Completing the square for a three-term power-law potential in three dimensions

(a) A particle in three dimensions has H = −∇² + V with V = r⁴ + 9r² + 1/r (ħ²/2m = 1). E₀ is its lowest energy with angular momentum ℓ = 2. Bound E₀ from below by factorizing H, and from above by a trial state.
(b) As in (a), with V = r⁴ + 9r² + 4/r.
(c) As in (a), with V = r⁴ + 9r² + 6/r.

Bounds are rounded outwards (lower ones down, upper ones up). Gaps, and the percentages by which bounds miss, come from the rounded numbers as printed.

(a) Writing ψ = r²Yf(r), with Y a spherical harmonic, makes f a radial function in 7 dimensions, with ∇²f = f″ + 6f′/r and weight r⁶.

For real W(r), integrating ‖f′ + Wf‖² by parts gives H = A†A + U, with A = d/dr + W and U = V + div W − W², where div W = W′ + 6W/r (it is enough to treat f that vanish near r = 0). As A†A ≥ 0, E₀ ≥ inf U, and a number lies under U if the difference can be written with no negative term.

With W = ar, U = r⁴ + (9 − a²)r² + 7a + 1/r, and inf U is largest near a = 3.27. For W = 13r/4,
  div W = 91/4 and W² = 169r²/16
  U = r⁴ − 25r²/16 + 91/4 + 1/r
  r(U − 139/6) = r⁵ − 25r³/16 − 5r/12 + 1 = r(r − 1)²(r² + 2r + 23/16) + (7/8)(r − 89/84)² + 143/8064 ≥ 0
so E₀ ≥ 139/6 > 23.166.

Upper bound. The mean energy of any trial state is at least E₀. The state f = e^(−a²r²/2) has ⟨rⁿ⁺²⟩/⟨rⁿ⟩ = (n + 7)/(2a²) and ⟨r⟩ = 16/(5√π·a), and kinetic energy 7a²/2. So ⟨H⟩ = 7a²/2 + 63/(4a⁴) + 63/(2a²) + 16a/(15√π), which has a minimum near a = 1.83, and a = 11/6 gives E₀ ≤ 847/72 + 20412/14641 + 1134/121 + 88/(45√π) < 23.634.

So 23.166 ≤ E₀ ≤ 23.634, a gap of 2.4% of the height above the bottom of the well (19.7). Numerically (uncertified) E₀ ≈ 23.6181. On the same scale the lower bound misses it by 2.3%, and the upper by 0.081%. In the numerical state, ⟨A†A⟩ makes up 5% of E₀ − 139/6 and ⟨U − 139/6⟩ the other 95%.

(b) With W = ar, U = r⁴ + (9 − a²)r² + 7a + 4/r, and inf U is largest near a = 3.10. For W = 3r,
  div W = 21 and W² = 9r²
  U = r⁴ + 21 + 4/r
  r(U − 26) = r⁵ − 5r + 4 = (r − 1)²(r³ + 2r² + 3r + 4) ≥ 0
so E₀ ≥ 26.

With W = br² + ar, U = (1 − b²)r⁴ − 2abr³ + (9 − a²)r² + 8br + 7a + 4/r, and inf U is largest near a = 2.49 and b = 0.598. For W = 7r²/12 + 5r/2,
  div W = 14r/3 + 35/2 and W² = 49r⁴/144 + 35r³/12 + 25r²/4
  U = 95r⁴/144 − 35r³/12 + 11r²/4 + 14r/3 + 35/2 + 4/r
  r(U − 11509/432) = 95r⁵/144 − 35r⁴/12 + 11r³/4 + 14r²/3 − 3949r/432 + 4 = (r − 1)²[(r − 2)²(95r/144 + 1) + 5r²/216 + 95r/432] + r⁴/54 ≥ 0
so E₀ ≥ 11509/432 > 26.641.

Upper bound. The state f = e^(−a²r²/2) has ⟨rⁿ⁺²⟩/⟨rⁿ⟩ = (n + 7)/(2a²) and ⟨r⟩ = 16/(5√π·a), and kinetic energy 7a²/2. So ⟨H⟩ = 7a²/2 + 63/(4a⁴) + 63/(2a²) + 64a/(15√π), which has a minimum near a = 1.78, and a = 7/4 gives E₀ ≤ 343/32 + 576/343 + 72/7 + 112/(15√π) < 26.897.

So 26.641 ≤ E₀ ≤ 26.897, a gap of 1.5% of the height above the bottom of the well (16.8). Numerically (uncertified) E₀ ≈ 26.8348. On the same scale the lower bounds 26.000 and 26.641 miss it by 5.0% and 1.2%, and the upper by 0.37%. In the numerical state, and for the last W, ⟨A†A⟩ makes up 2% of E₀ − 11509/432 and ⟨U − 11509/432⟩ the other 98%.

(c) With W = ar, U = r⁴ + (9 − a²)r² + 7a + 6/r, and inf U is largest near a = 2.99. For W = 17r/6,
  div W = 119/6 and W² = 289r²/36
  U = r⁴ + 35r²/36 + 119/6 + 6/r
  r(U − 111/4) = r⁵ + 35r³/36 − 95r/12 + 6 = (r − 1)²(r³ + 2r² + 143r/36 + 107/18) + 1/18 ≥ 0
so E₀ ≥ 111/4 = 27.75.

With W = br + a, U = r⁴ + (9 − b²)r² − 2abr + 7b − a² + (6a + 6)/r, and inf U is largest near a = −0.935 and b = 3.82. For W = 19r/5 − 37/40,
  div W = 133/5 − 111/(20r) and W² = 361r²/25 − 703r/100 + 1369/1600
  U = r⁴ − 136r²/25 + 703r/100 + 41191/1600 + 9/(20r)
  r(U − 115/4) = r⁵ − 136r³/25 + 703r²/100 − 4809r/1600 + 9/20 = (r − 11/10)²[r(r − 2/5)² + 3(r − 1/3)² + 3r/100 + 14/363] + 853r²/60500 + 1169r/440000 ≥ 0
so E₀ ≥ 115/4 = 28.75.

Upper bound. The state f = e^(−a²r²/2) has ⟨rⁿ⁺²⟩/⟨rⁿ⟩ = (n + 7)/(2a²) and ⟨r⟩ = 16/(5√π·a), and kinetic energy 7a²/2. So ⟨H⟩ = 7a²/2 + 63/(4a⁴) + 63/(2a²) + 32a/(5√π), which has a minimum near a = 1.74, and a = 7/4 gives E₀ ≤ 343/32 + 576/343 + 72/7 + 56/(5√π) < 29.003.

So 28.750 ≤ E₀ ≤ 29.003, a gap of 1.6% of the height above the bottom of the well (15.7). Numerically (uncertified) E₀ ≈ 28.9177. On the same scale the lower bounds 27.750 and 28.750 miss it by 7.4% and 1.1%, and the upper by 0.54%. In the numerical state, and for the last W, ⟨A†A⟩ makes up 4% of E₀ − 115/4 and ⟨U − 115/4⟩ the other 96%.